Bounds from closed walks for the Falicov–Kimball model on a two-dimensional net with hexagons and five sites per cell at n = 1

Spin-½ electrons move on an infinite two-dimensional lattice with sites A, B, C, D and E in each cell. Each cell's bonds, with the far end's cell offset in brackets, are of four types:
  α: A–E, A–E(1,1)
  β: B–C, C–D
  γ: B–E, D–E(1,1)
  δ: A–E(1,0)
Coordination numbers are 3 for A, 2 for B, C and D, and 5 for E.

  H = −Σ_bonds t↑ T↑_ij + Σ_sites U d_i,

with T↑_ij = c†_i↑ c_j↑ + h.c., n_i = n_i↑ + n_i↓ and d_i = n_i↑ n_i↓. Here t↑ = 1 and U = 16. There is n = 1 electron per site, with any magnetization, and e is the ground-state energy per site. What do closed walks prove about e and ⟨d⟩?

Bounds are rounded outwards (lower ones down, upper ones up).

The Langer–Mattis bound. The lattice is bipartite, with A, B and D on one side and C and E on the other, so averaging over particle–hole conjugation makes every ⟨n_iσ⟩ = ½. Then b_iσ = (2n_i,−σ − 1)c_iσ has {b, b†} = 1 and ⟨{c, b†}⟩ = 0, so c and b obey Pauli's principle as two orbitals would. Since d = (c†b + b†c)/4 + n_σ/2, H is quadratic in them apart from U/4 per site, and a level ε of the spin-up hopping matrix gives the block [[ε, 4], [4, 0]] for spin up, which takes all of U. Filling the negative levels gives
  e ≥ 4 − avg √(0.25ε² + 16),
where avg is the mean over that matrix's spectrum. Freezing the down spins on either sublattice, with equal probability, puts the up spins in a staggered potential ±8, so
  e ≤ 4 − avg √(0.25ε² + 16). The two expressions agree, so this is the exact energy.

At wave vector k the levels solve ε⁵ − (7 + 2 cos k₁ + 2 cos k₂ + 2 cos(k₁ + k₂))ε³ + (8 + 4 cos k₁ + 4 cos k₂ + 2 cos(k₁ + k₂))ε = 0. Let w count the walks of j steps to each site. Then Σw², averaged over the start, is M_2j = avg ε^2j.
  From A, by j:
    1: 1 on E, E(1,0), E(1,1). Σw² = 3.
    2: 3 on A; 1 on A(−1,−1), D(−1,−1), A(−1,0), A(0,−1), D(0,−1), B, D, A(0,1), A(1,0), B(1,0), A(1,1), B(1,1). Σw² = 21.
    3: 7 on E, E(1,0), E(1,1); 2 on E(0,−1), C, E(0,1), E(2,1); 1 on C(−1,−1), E(−1,−1), E(−1,0), C(0,−1), E(1,−1), C(1,0), C(1,1), E(1,2), E(2,0), E(2,2). Σw² = 173.
    4: 21 on A; 10 on 6 sites; 9 on B, D; 8 on 4 sites; 3 on B(0,−1), D(1,0); 2 on 12 sites; 1 on 16 sites. Σw² = 1541.
  From B (and likewise D), by j:
    1: 1 on C, E. Σw² = 2.
    2: 2 on B; 1 on A(−1,−1), D(−1,−1), A(−1,0), A, D. Σw² = 9.
    3: 6 on E; 3 on C; 2 on E(1,1); 1 on C(−1,−1), E(−1,−1), E(−1,0), E(0,−1), E(0,1), E(1,0). Σw² = 55.
    4: 9 on A, B; 8 on A(−1,−1), A(−1,0); 7 on D(−1,−1); 5 on D; 3 on A(0,1); 2 on 5 sites; 1 on 14 sites. Σw² = 407.
    5: 41 on E; 21 on E(1,1); 14 on 4 sites; 13 on E(−1,0), E(0,−1); 9 on C(−1,−1); 3 on E(1,2), E(2,1); 2 on 8 sites; 1 on 10 sites. Σw² = 3385.
  From C, by j:
    1: 1 on B, D. Σw² = 2.
    2: 2 on C; 1 on E, E(1,1). Σw² = 6.
    3: 3 on B, D; 2 on A; 1 on A(−1,−1), D(−1,−1), A(−1,0), A(0,1), A(1,1), B(1,1). Σw² = 28.
    4: 8 on E, E(1,1); 6 on C; 2 on E(0,1), E(1,0); 1 on C(−1,−1), E(−1,−1), E(−1,0), E(0,−1), C(1,1), E(1,2), E(2,1), E(2,2). Σw² = 180.
    5: 18 on A; 14 on B, D; 11 on A(−1,0), A(0,1); 10 on A(−1,−1), A(1,1); 9 on D(−1,−1), B(1,1); 3 on A(0,−1), A(1,0); 2 on 9 sites; 1 on 16 sites. Σw² = 1390.
  From E, by j:
    1: 1 on A(−1,−1), D(−1,−1), A(−1,0), A, B. Σw² = 5.
    2: 5 on E; 1 on C(−1,−1), E(−1,−1), E(−1,0), E(0,−1), C, E(0,1), E(1,0), E(1,1). Σw² = 33.
    3: 7 on 3 sites; 6 on D(−1,−1), B; 2 on 5 sites; 1 on 16 sites. Σw² = 255.
    4: 33 on E; 13 on E(−1,−1), E(1,1); 12 on 4 sites; 8 on C(−1,−1), C; 2 on 8 sites; 1 on 12 sites. Σw² = 2175.
Carried on to j = 6, this gives M_2 = (3 + 2 × 2 + 2 + 5)/5 = 2.8, M_4 = (21 + 2 × 9 + 6 + 33)/5 = 15.6, M_6 = (173 + 2 × 55 + 28 + 255)/5 = 113.2, M_8 = (1541 + 2 × 407 + 180 + 2175)/5 = 942, M_10 = 8466.8 and M_12 = 79837.2.

In x = ε², the square root has negative even derivatives and positive odd ones. So Gauss's quadrature overestimates its mean, and Radau's, with an extra node at x = 0, underestimates it.
  One Gauss node, at M_2: e ≥ 4 − √(0.25 × 2.8 + 16) ≥ −0.0866.
  One Radau node, at M_4/M_2 = 39/7 with weight M_2²/M_4 = 98/195: 4 − (97/195) × 4 − (98/195)√(0.25 × 39/7 + 16) gives e ≤ −0.0856.
More nodes are zeros of the orthogonal polynomials P_(j+1) = εP_j − a_j P_(j−1), with a_j = 2.8, 97/35, 2300/679, 32179/11155, ≈2.6803, ≈3.3617. Numbers marked ≈ are rounded from exact fractions, which the later steps use. An equation with ≈ has rounded coefficients, and the nodes solve the exact one. Each sum is of weight × square root, and its bound is certified from unrounded values.
  Gauss, to M_6: 97x² − 869x + 920 = 0 at 1.22664 and 7.73212; 0.75815 × 4.03815 + 0.24185 × 4.23474 ≈ 4.08570, so e ≥ −0.0857.
  Radau, to M_8: 115x² − 1362x + 2939 = 0 at 2.837834 and 9.005645; 0.312828 × 4.000000 + 0.549373 × 4.087720 + 0.137799 × 4.272167 ≈ 4.085695, so e ≤ −0.0856.
  Gauss, to M_10: 4597x³ − 66766x² + 227869x − 116864 = 0 at 0.62103, 4.23352 and 9.66927; 0.53867 × 4.01936 + 0.36707 × 4.13018 + 0.09426 × 4.29154 ≈ 4.08569, so e ≥ −0.0857.
  Radau, to M_12: x³ − 17.886x² + 89.383x − 111.33 ≈ 0 at 1.875864, 5.830898 and 10.178746; 0.241398 × 4.000000 + 0.481055 × 4.058197 + 0.213318 × 4.178244 + 0.064229 × 4.306354 ≈ 4.085695, so e ≤ −0.0856.
Walks of 16, 24 or 32 steps give −0.08570 ≤ e ≤ −0.08569, in <0.1 s.

Anderson's bound instead spreads one cell of H − μN over equivalent terms of an operator h on the sites A00 B00 C00 E00 E10 E11, numbered from 1, and takes its lowest level over all particle numbers. Sites are named by position, so B10 is site B of cell (1,0). The best weights, at μ = 8, round to
  h = −1.33 T↑_14 − 0.67 T↑_16 − 2 T↑_23 − 2 T↑_24 − T↑_15 + 16 d_1 + 32 d_2 + 16 d_3 + 15.41 d_4 + 0.59 d_5 − 8 n_1 − 16 n_2 − 8 n_3 − 7.7 n_4 − 0.3 n_5.
With 0, 1, 2, … electrons the lowest levels are about 0.00, −16.89, −26.03, −33.70, −40.32, −40.610, −40.610, −40.610, −40.33, −33.70, −26.03, −16.89, 0.00. The proved minimum gives e ≥ [−40.61047 + 8 × 5]/5 ≥ −0.12210.
Below, U varies, and the best bounds' gap is relative to |upper bound|.
U | Langer–Mattis | cluster | upper bound | gap
4 | −0.27980 | −0.39031 | −0.27979 | last digit
8 | −0.16241 | −0.23005 | −0.16240 | last digit
16 | −0.08570 | −0.12210 | −0.08569 | last digit
32 | −0.04352 | −0.06210 | −0.04351 | last digit
64 | −0.02185 | −0.03119 | −0.02184 | last digit
The cluster is better in no row.

Thus, at U = 16, −0.08570 ≤ e ≤ −0.08569. The lower bound comes from walks of 32 steps, by a separate certificate that is not shown. Since e is concave in U with slope ⟨d⟩, the chord to U = 32 gives ⟨d⟩ ≥ (−0.04352 + 0.08569)/16 ≥ 0.002, and that to U = 8 gives ⟨d⟩ ≤ (−0.08569 + 0.16241)/8 ≤ 0.010. Uncertified, the exact formula's slope is 0.005, and a mean-field state with about the energy of the upper bound has 0.005.